Squares of differential operators for a position-dependent mass

(a) On the line, with p = −i d/dx, let H = (1/2)px²p + p² + 4x⁴ + x². Enclose E₀, the infimum of ⟨H⟩.
(b) As in (a), with H = (1/2)px²p + p² + 4x⁴ + 3x².

Bounds are rounded outwards (lower ones down, upper ones up). Gaps and percentages come from the rounded numbers as printed.

(a) H is real, so take ψ real. Products are reduced by parts: ∫fψψ′ = −½∫f′ψ².

The squares
  4‖x²ψ − (3/8)ψ‖² = ⟨4x⁴ − 3x² + 9/16⟩
  (1/2)‖xψ′‖² = ⟨(1/2)px²p⟩
  ‖ψ′ + 2xψ‖² = ⟨p² + 4x² − 2⟩
add up to ⟨H − 23/16⟩, so E₀ ≥ 23/16 > 1.437.

Mixing xψ′ into the squares does better:
  4‖x²ψ + (7/20)xψ′ − (3/80)ψ‖² = ⟨(49/100)px²p + 4x⁴ − (9/2)x² + 93/1600⟩
  (1/100)‖xψ′ + (1/4)ψ‖² = ⟨(1/100)px²p − 3/1600⟩
  ‖ψ′ + (23/10)xψ‖² = ⟨p² + (529/100)x² − 23/10⟩
  (21/100)‖xψ‖² = ⟨(21/100)x²⟩
These add up to ⟨H − 359/160⟩, so E₀ ≥ 359/160 > 2.243.

The state e^(−5x²/4) has ⟨px²p⟩ = 3/4, ⟨p²⟩ = 5/4, ⟨x⁴⟩ = 3/25 and ⟨x²⟩ = 1/5, so E₀ ≤ 3/8 + 5/4 + 12/25 + 1/5 = 461/200 = 2.305.

So 2.243 ≤ E₀ ≤ 2.305, a gap of 3.0% of the height above the least value of H's Weyl symbol (2.05). Numerically (uncertified) E₀ ≈ 2.3024. On the same scale the lower bounds 1.437 and 2.243 miss it by 42% and 2.9%, and the upper by 0.13%.

(b) The squares
  4‖x²ψ − (1/8)ψ‖² = ⟨4x⁴ − x² + 1/16⟩
  (1/2)‖xψ′‖² = ⟨(1/2)px²p⟩
  ‖ψ′ + 2xψ‖² = ⟨p² + 4x² − 2⟩
add up to ⟨H − 31/16⟩, so E₀ ≥ 31/16 > 1.937.

Mixing xψ′ into the squares does better:
  4‖x²ψ + (7/20)xψ′ − (1/125)ψ‖² = ⟨(49/100)px²p + 4x⁴ − (533/125)x² + 179/15625⟩
  (1/100)‖xψ′ − (2/25)ψ‖² = ⟨(1/100)px²p + 27/31250⟩
  ‖ψ′ + (67/25)xψ‖² = ⟨p² + (4489/625)x² − 67/25⟩
  (51/625)‖xψ‖² = ⟨(51/625)x²⟩
These add up to ⟨H − 16673/6250⟩, so E₀ ≥ 16673/6250 > 2.667.

The state e^(−3x²/2) has ⟨px²p⟩ = 3/4, ⟨p²⟩ = 3/2, ⟨x⁴⟩ = 1/12 and ⟨x²⟩ = 1/6, so E₀ ≤ 3/8 + 3/2 + 1/3 + 1/2 = 65/24 < 2.709.

So 2.667 ≤ E₀ ≤ 2.709, a gap of 1.7% of the height above the least value of H's Weyl symbol (2.44). Numerically (uncertified) E₀ ≈ 2.6919. On the same scale the lower bounds 1.937 and 2.667 miss it by 31% and 1.0%, and the upper by 0.70%.